First stop band for sound in a laminate of two layers

Longitudinal waves cross an infinite laminate of period 1, obeying −(p u′)′ = λ w u with λ = (2πν)². Its layers have thicknesses d = 0.6 and 0.4, moduli p = 50 and 20, and densities w = 3 and 1.5. Bound the frequencies ν₁ and ν₂ at the edges of the first gap.

Bounds are rounded outwards (lower ones down, upper ones up). Percentages come from the printed numbers, and those after “at least” are rounded down.

The edges are the two lowest antiperiodic eigenvalues λⱼ = 1/xⱼ, and by Hadamard's theorem the period's transfer matrix has (2 + tr T)/4 = Π(1 − λxⱼ). A layer with r = d/p, m = wd and φ² = λrm multiplies (u, pu′) by [[cos φ, r sin φ/φ], [−λm sin φ/φ, cos φ]]. The running product T is a power series with exact rational coefficients, shown here cut short and rounded:

through layer | r | m | T₁₁ | T₁₂ | T₂₁ | T₂₂
1 | 0.012 | 1.8 | 1 − 0.0108λ + 1.9440×10⁻⁵λ² | 0.012 − 0.0000432λ | −1.8λ + 0.00648λ² | 1 − 0.0108λ + 1.9440×10⁻⁵λ²
2 | 0.02 | 0.6 | 1 − 0.0528λ + 0.00029184λ² | 0.032 − 0.0003712λ | −2.4λ + 0.02496λ² | 1 − 0.024λ + 0.00013056λ²

The full, unrounded product has
(2 + tr T)/4 ≈ 1 − 0.0192 λ + 0.000105600 λ² − 2.31629×10⁻⁷ λ³ + 2.72162×10⁻¹⁰ λ⁴ − 1.98979×10⁻¹³ λ⁵ + …

The xⱼ are the Green's operator's eigenvalues, all positive, and Newton's identities give its traces sₙ = Σ xⱼⁿ:
s₁ = Σr Σm/4 = 0.032×2.4/4 = 0.0192
s₂ ≈ 0.0192 s₁ − 0.000105600 × 2 ≈ 0.000157440
s₃ ≈ 0.0192 s₂ − 0.000105600 s₁ + 2.31629×10⁻⁷ × 3 ≈ 1.69022×10⁻⁶
s₄ ≈ 0.0192 s₃ − 0.000105600 s₂ + 2.31629×10⁻⁷ s₁ − 2.72162×10⁻¹⁰ × 4 ≈ 1.91852×10⁻⁸
s₅ ≈ 0.0192 s₄ − 0.000105600 s₃ + 2.31629×10⁻⁷ s₂ − 2.72162×10⁻¹⁰ s₁ + 1.98979×10⁻¹³ × 5 ≈ 2.22106×10⁻¹⁰

Since x₁ ≤ s₁, ν₁ ≥ 1.14 (Lyapunov, Krein). The ratio sₙ/sₙ₋₁ bounds x₁ from below, being a weighted mean of the xⱼ. Likewise the roots of (s₃ − xs₂)(s₅ − xs₄) = (s₄ − xs₃)² are Ritz values, and bound x₁ and x₂ from below. From these s₂ to s₅, x² − 0.015526x + 4.4821×10⁻⁵ ≈ 0, so x₁ ≥ 0.011692 and x₂ ≥ 0.00383. Each leaves less of s₅ for the other: x₁⁵ + x₂⁵ ≤ s₅, with x₂ ≤ x₁, gives x₁ ≤ 0.011722 and x₂ ≤ 0.00515. The exact traces confirm all four. Without rounding, in terms of ν = 1/(2π√x), and ending at other traces, against a true gap of about 0.9446 (uncertified, from the roots of 2 + tr T):

last trace | ν₁ | ν₂ | share of the gap proved
1 | ≥ 1.14 | ≥ 1.62 | none
2 | [1.42, 1.76] | ≥ 1.68 | none
3 | [1.458, 1.537] | ≥ 1.81 | 28.9%
4 | [1.467, 1.486] | [1.96, 3.70] | 50.2%
5 | [1.4700, 1.4719] | [2.22, 2.58] | 79.2%
6 | [1.47047, 1.47061] | [2.364, 2.441] | 94.6%
7 | [1.4705066, 1.4705153] | [2.405, 2.420] | 98.9%
8 | [1.4705090, 1.4705097] | [2.4132, 2.4159] | 99.8%
9 | [1.4705092, 1.4705093] | [2.41473, 2.41523] | 99.96%

Nine traces take 22 ms and forbid 1.4705093 < ν < 2.41473, a band 49% as wide as its central frequency. By their upper bounds, the two edges supply at least 61% and 22% of s₁, and 95% and 4.8% of s₃. The travel time is Σ√(rm) ≈ 0.147 + 0.110, so Bragg's condition gives ν ≈ 1.95, inside the gap.